Weighted clusters for the spin-1/2 J–Q model on the centred pyrochlore lattice, J = (1, 1), Q = 2

Spins 1/2 sit on the infinite centred pyrochlore lattice (an extra site inside every tetrahedron). Its 3D cell has six sites (A1 to A4, B1, B2), and A2(0,1,0) is A2 shifted by (0,1,0) cells. Each cell's 20 bonds form two symmetry classes:
class 1, J₁ = 1: A1–A2, A1–A2(0,1,0), A1–A3, A1–A3(1,0,0), A1–A4, A1–A4(0,0,−1), A2–A3, A2–A3(1,−1,0), A2–A4, A2–A4(0,−1,−1), A3–A4, A3–A4(−1,0,−1) (making a connected net)
class 2, J₂ = 1: A1–B1, A1–B2, A2–B1(0,−1,0), A2–B2, A3–B1(−1,0,0), A3–B2, A4–B1(0,0,1), A4–B2 (spokes, making a connected net)
H = Σ J Sᵢ·Sⱼ − Q Σ R counts each bond once, with Q = 2 and ħ = 1. Each cell has a term R on the rings A1–A2–A3–A4, A1–A2–A4–A3, A1–A2(0,1,0)–A3(1,0,0)–A4(0,0,−1), A1–A2(0,1,0)–A4(0,0,−1)–A3(1,0,0), A1–A3–A2–A4 and A1–A3(1,0,0)–A2(0,1,0)–A4(0,0,−1). On a ring 1–2–3–4, R = Π₁₂Π₃₄ + Π₁₄Π₂₃, with the singlet projector Πᵢⱼ = 1/4 − Sᵢ·Sⱼ. Bound the ground-state energy per site, e.

Bounds are rounded outwards (lower ones down, upper ones up), and a tiny safety margin can shift even round values. Unless stated otherwise, gaps and percentages come from the printed numbers.

Let c₁, c₂ be the means of ⟨S·S⟩ over each class and r that of ⟨R⟩ over the rings. Then e = 2c₁ + (4/3)c₂ − 2r. One bond has S·S = −3/4, 1/4 at total spin 0, 1, with levels −0.75, 0.25. R lies between 0 and 3/2. Term by term, e ≥ −(10/3) × 0.75 − 3 = −5.5000.

Any state bounds e from above. These repeat a unit along the given cell vectors, perhaps with commuting or disjoint gates on top, so that interval arithmetic can evaluate them on the infinite lattice.
optimized unit | repeated by | e ≤
six unentangled spins | (1,0,0) (0,1,0) (0,0,1) | −0.8472
one 16-site and one 8-site cluster | (1,0,2) (1,0,0) (1,−2,0) | −1.3020
one 16-site and one 8-site cluster joined by three 4-site and one 3-site gate | (1,0,0) (1,−2,0) (0,1,2) | −1.3963

For Anderson's cluster bound, spread one cell's total couplings, 12 for c₁, 8 for c₂ and −12 for r, over the matching terms in a cluster, to make an operator W. Averaged over its symmetry copies, ⟨W⟩ = 6e in the ground state, so e ≥ λ/6 for its lowest eigenvalue λ. The weights can be tuned, and other terms added with weights that cancel over equivalent places, since neither changes that average. These are six of 48 clusters tried with tuned weights, each the best trade-off of bound and simplicity in its size range, except III, picked as a weaker contrast:
I, a tetrahedron with three of its 13 neighbours: A1, A2, A4, B2, A3, A1(0,−1,0), A4(0,−1,−1)
II, A1 with its eight neighbours: A1, B1, B2, A2, A3, A4, A2(0,1,0), A3(1,0,0), A4(0,0,−1)
III, B1 with its four neighbours and four further sites: B1, A1, A2(0,1,0), A3(1,0,0), A4(0,0,−1), B2, B2(1,0,0), B2(0,1,0), B2(0,0,−1)
IV, a triangle with eight of its ten neighbours: A1, A2, B2, A3, A4, A1(0,−1,0), A2(0,1,0), A3(1,0,0), A4(0,0,−1), A3(1,−1,0), A4(0,−1,−1)
V, a triangle with its ten neighbours: A1, A2, B2, A3, A4, B1, B1(0,−1,0), A1(0,−1,0), A2(0,1,0), A3(1,0,0), A4(0,0,−1), A3(1,−1,0), A4(0,−1,−1)
VI, a triangle with its ten neighbours and two further sites: A1, A2, B2, A3, A4, B1, B1(0,−1,0), A1(0,−1,0), A2(0,1,0), B2(0,1,0), B2(0,−1,0), A3(1,0,0), A4(0,0,−1), A3(1,−1,0), A4(0,−1,−1)

The table has certified lower bounds on e, with the number of free weights in brackets. The gap is from a row's best bound to the best trial state's energy, relative to 1.1463, that state's depth below the infinite-temperature energy −0.25.
cluster | sites | bonds by class | equal weights | tuned weights | added pair terms | added four-site terms | gap | seconds
I | 7 | 9+4 | −2.5001 | −2.0608 (7) | −2.0608 (8) | −1.9798 (32) | 51% | 0.1
II | 9 | 12+8 | −1.9786 | −1.7352 (2) | none free | −1.7129 (4) | 28% | 0.2
III | 9 | 6+8 | −2.5266 | −2.5001 (1) | none free | none free | 96% | 0.1
IV | 11 | 18+4 | −2.0645 | −1.7272 (8) | −1.7236 (12) | −1.7173 (89) | 28% | 6
V | 13 | 18+12 | −2.0116 | −1.7203 (11) | −1.7168 (17) | not run | 28% | 2
VI | 15 | 18+14 | −2.0211 | −1.7203 (12) | −1.7166 (24) | not run | 28% | 46
On II, tuned weights close 42% of the gap from −1.9786, added pair terms none and added four-site terms 3.8%. The 7 sites of I beat the 9 of III by 0.5203.

Number the sites of V from 1 to 13. Each row's terms share its weight evenly.
for | terms | equal weight | mean in a ground state of that W | tuned weight
c₁ | 1–2 | 2/3 | −0.252 | 3.828
c₁ | 1–4, 1–5, 2–4, 2–5 | 8/3 | 0.000 | 3.568
c₁ | 1–9, 2–8 | 4/3 | −0.114 | 3.506
c₁ | 1–10, 1–11, 2–12, 2–13 | 8/3 | −0.283 | 7.011
c₁ | 4–5 | 2/3 | −0.750 | −1.854
c₁ | 8–12, 8–13, 9–10, 9–11 | 8/3 | −0.312 | −2.706
c₁ | 10–11, 12–13 | 4/3 | −0.126 | −1.353
c₂ | 1–3, 2–3 | 4/3 | −0.028 | 3.433
c₂ | 1–6, 2–7 | 4/3 | 0.011 | 1.244
c₂ | 3–4, 3–5 | 4/3 | 0.000 | 1.694
c₂ | 6–9, 7–8 | 4/3 | −0.004 | 0.543
c₂ | 6–10, 6–11, 7–12, 7–13 | 8/3 | −0.011 | 1.086
r | 1–2–4–5, 1–2–5–4, 1–4–2–5 | −4 | 0.501 | −6.155
r | 1–9–10–11, 1–9–11–10, 1–10–9–11, 8–2–12–13, 8–2–13–12, 8–12–2–13 | −8 | 0.929 | −5.845
Equal weights let c₁ be −0.750 on 4–5 but 0.000 on the equivalent 1–4. Tuning gives these two terms the weights −1.9 and 0.89, and both means become −0.179 in a mixture of the tuned W's lowest states. For total Sᶻ = 1/2, 3/2, 5/2, 7/2, 9/2, W's lowest levels are −10.3222, −10.3222, −10.3222, −10.0124, −9.6968, and no other sector goes below the least of them. With these rounded weights, interval Cholesky factorization proves W ≥ −10.3222, so e ≥ −1.7204. The table's −1.7203 comes from a separate certificate, with the weights tuned to seven decimals.

That optimum still tells apart operators that the lattice makes equivalent. Added terms equalize the sets (a), (b) and (c) in turn.
set | added terms | mean just before its turn | weight
(a) | S·S on 1–7, 2–6 | −0.005 | −0.339
(a) | S·S on 3–8, 3–9 | 0.030 | 0.101
(a) | S·S on 3–10, 3–11, 3–12, 3–13 | 0.030 | 0.203
(a) | S·S on 4–6, 4–7, 5–6, 5–7 | 0.050 | 0.035
(b) | S·S on 1–12, 1–13, 2–10, 2–11 | 0.024 | −0.776
(b) | S·S on 4–8, 4–9, 5–8, 5–9 | 0.045 | 0.388
(b) | S·S on 4–11, 4–13, 5–10, 5–12 | 0.044 | 0.388
(c) | S·S on 1–8, 2–9 | 0.028 | −0.388
(c) | S·S on 4–10, 4–12, 5–11, 5–13 | 0.049 | 0.388
The 14 earlier weights are now 3.374, 4.199, 3.539, 7.078, −1.581, −3.073, −1.536, 3.953, 1.061, 1.913, 0.358, 0.715, −6.117, −5.883. With this rounding, W ≥ −10.3012, so e ≥ −1.7169, a gain of 0.0035. With unrounded weights, the three steps bring 43%, 37% and 20% of the gain. The table's −1.7168 comes from a separate certificate, with the weights tuned to seven decimals.

The best lower bound is the table's entry for II with added four-site terms, whose certificate isn't printed. So −1.7129 ≤ e ≤ −1.3963, which is 0.5491 to 0.8657 below the unentangled state's −0.8472.
uncertified mean | optimum of cluster II | best trial state | difference × coefficient in e
c₁ | −0.1794 | −0.1269 | 0.1050
c₂ | −0.0280 | −0.0194 | 0.0115
r | 0.6583 | 0.5584 | 0.1998
The last column adds up to 0.3163, which differs from cluster II's gap of 0.3166 owing to rounding.

Retuning cluster V, without added terms, at other values of Q gives these bounds, beside its uncertified means:
Q | e ≥ | c₁ | c₂ | r
0.5 | −0.7455 | −0.18 | −0.06 | 0.63
1 | −1.0657 | −0.18 | −0.05 | 0.65
1.5 | −1.3920 | −0.18 | −0.04 | 0.66
2.5 | −2.0497 | −0.18 | −0.03 | 0.66
3 | −2.3798 | −0.18 | −0.03 | 0.66
4 | −3.0415 | −0.18 | −0.03 | 0.66
Used as a trial state at another Q, the original ground state has energy e + (−r)(Q − 2), which can't be below that row's bound. Since e ≤ −1.3963, Q = 4 gives r ≤ (−3.0415 + 1.3963)/(−2) ≤ 0.823 and Q = 0.5 gives r ≥ (−0.7455 + 1.3963)/1.5 ≥ 0.433.